A particle in an octomino

· · A ·
· B C D
E F · ·
G H · ·

A to H are unit squares. Bound the lowest eigenvalue λ of the continuum −∇² in the lettered region, with ψ = 0 on its walls. How is the kinetic energy shared between the directions?

Bounds, including the ranges in percent, are rounded outwards (lower ones down, upper ones up). Gaps and those ranges come from the printed bounds.

Enlarging the region lowers λ, so the enclosing 4×4 box gives λ ≥ π²(1/16 + 1/16) ≥ 1.233. Rounding it into a disc of the same area 8 also lowers it (Faber–Krahn), so λ ≥ 2.4048²π/8 ≥ 2.271. Along a wall-to-wall chord of length ℓ, the kinetic energy is at least π²/ℓ² per unit probability. Summed over the axis-parallel chords through a point, 1/ℓ² is 1/9 + 1/9 = 2/9 in B; 1/9 + 1/4 = 13/36 in C, F and H; 1/4 + 1/4 = 1/2 in E and G; 1/9 + 1 = 10/9 in D; 1/4 + 1 = 5/4 in A. So λ ≥ 2π²/9 ≥ 2.193.

The inscribed 2×2 rectangle EFGH gives λ ≤ π²/2 ≤ 4.935. A better trial state mixes the normalized ground states of two rectangles, each extended by zero: u₁ on EFGH (2×2, level 4.935) and u₂ on BFH (1×3, level 10.97). Where they overlap, (∫uᵢuⱼ, ∫∇uᵢ·∇uⱼ) is (0.486, 1.74) for u₁u₂. These are rounded to the safe side, and ψ = 10u₁ + u₂ has ∫ψ² ≥ 110.72 and ∫|∇ψ|² ≤ 539.27, so λ ≤ 4.871.

Hersch's method gives each shared edge its own number p, and adds p∫ψ² over that edge to the energy on one side and −p∫ψ² on the other, which changes nothing in total. Each square then separates into intervals with these Robin coefficients at their ends (∞ at walls), and λ is at least the lowest square's level. The table gives each interval's two coefficients and its ground state, with rounded constants and coordinates measured within the square, and adds up the exact levels, each rounded down.

square | x ends: ground state | y ends: ground state | level ≥
A | (∞, ∞): sin(πx) | (−2.4, ∞): sinh(2.36(1−y)) | 9.86 − 5.56 = 4.30
B | (∞, 1.2): sin(2.09x) | (−1, ∞): (1−y) | 4.37
C | (−1.2, 2.4): sinh(1.11(1−x) + 0.50) | (∞, 2.4): sin(2.36y) | −1.23 + 5.58 = 4.35
D | (−2.4, ∞): sinh(2.36(1−x)) | (∞, ∞): sin(πy) | −5.56 + 9.86 = 4.30
E | (∞, −0.5): sin(1.17x) | (0.3, ∞): sin(1.74(1−y)) | 1.35 + 3.03 = 4.38
F | (0.5, ∞): sin(1.84(1−x)) | (0.2, 1): cos(0.990y − 0.20) | 3.37 + 0.97 = 4.34
G | (∞, 0.1): sin(1.63x) | (∞, −0.3): sin(1.35y) | 2.66 + 1.82 = 4.48
H | (−0.1, ∞): sin(1.50(1−x)) | (∞, −0.2): sin(1.43y) | 2.26 + 2.05 = 4.31

Hence λ ≥ 4.30, set by A and D. Subdividing tightens this. Each row below uses the optimal p on its grid for the lower bound, and Rayleigh–Ritz with piecewise biquadratic functions for the upper one. Graded parts grow as 1:3:5:… from both ends.

parts per side | numbers p | functions | lower | upper | gap/upper | time
1 | 8 | 17 | 4.38 | 4.75 | 7.8% | 10 ms
2 equal | 48 | 97 | 4.55 | 4.70 | 3.2% | 20 ms
4 equal | 224 | 449 | 4.626 | 4.684 | 1.2% | 40 ms
8 equal | 960 | 1921 | 4.655 | 4.680 | 0.53% | 0.1 s
8 graded | 960 | 1921 | 4.665 | 4.678 | 0.28% | 0.1 s
16 graded | 3968 | 7937 | 4.6736 | 4.6771 | 0.075% | 0.6 s

The certificate's 4.30 closes 84% of the gap between Faber–Krahn's 2.271 and the upper bound 4.6771.

Let T be the ground state's kinetic energy along the x axis. Multiplying that term by t is the same as dividing lengths along the axis by √t, and the new level is at most 4.6771 + (t − 1)T.

t | lower | upper | hence
0.25 | 2.5108 | 2.5170 | T ≤ 2.89
0.64 | 3.7108 | 3.7171 | T ≤ 2.69
0.81 | 4.1709 | 4.1771 | T ≤ 2.67
1.21 | 5.2144 | 5.2203 | T ≥ 2.55
1.44 | 5.8023 | 5.8080 | T ≥ 2.55
4 | 12.174 | 12.185 | T ≥ 2.49

With 4.6736 ≤ λ ≤ 4.6771, T is 54% to 58% of λ along x (the best trial state has 55.7%).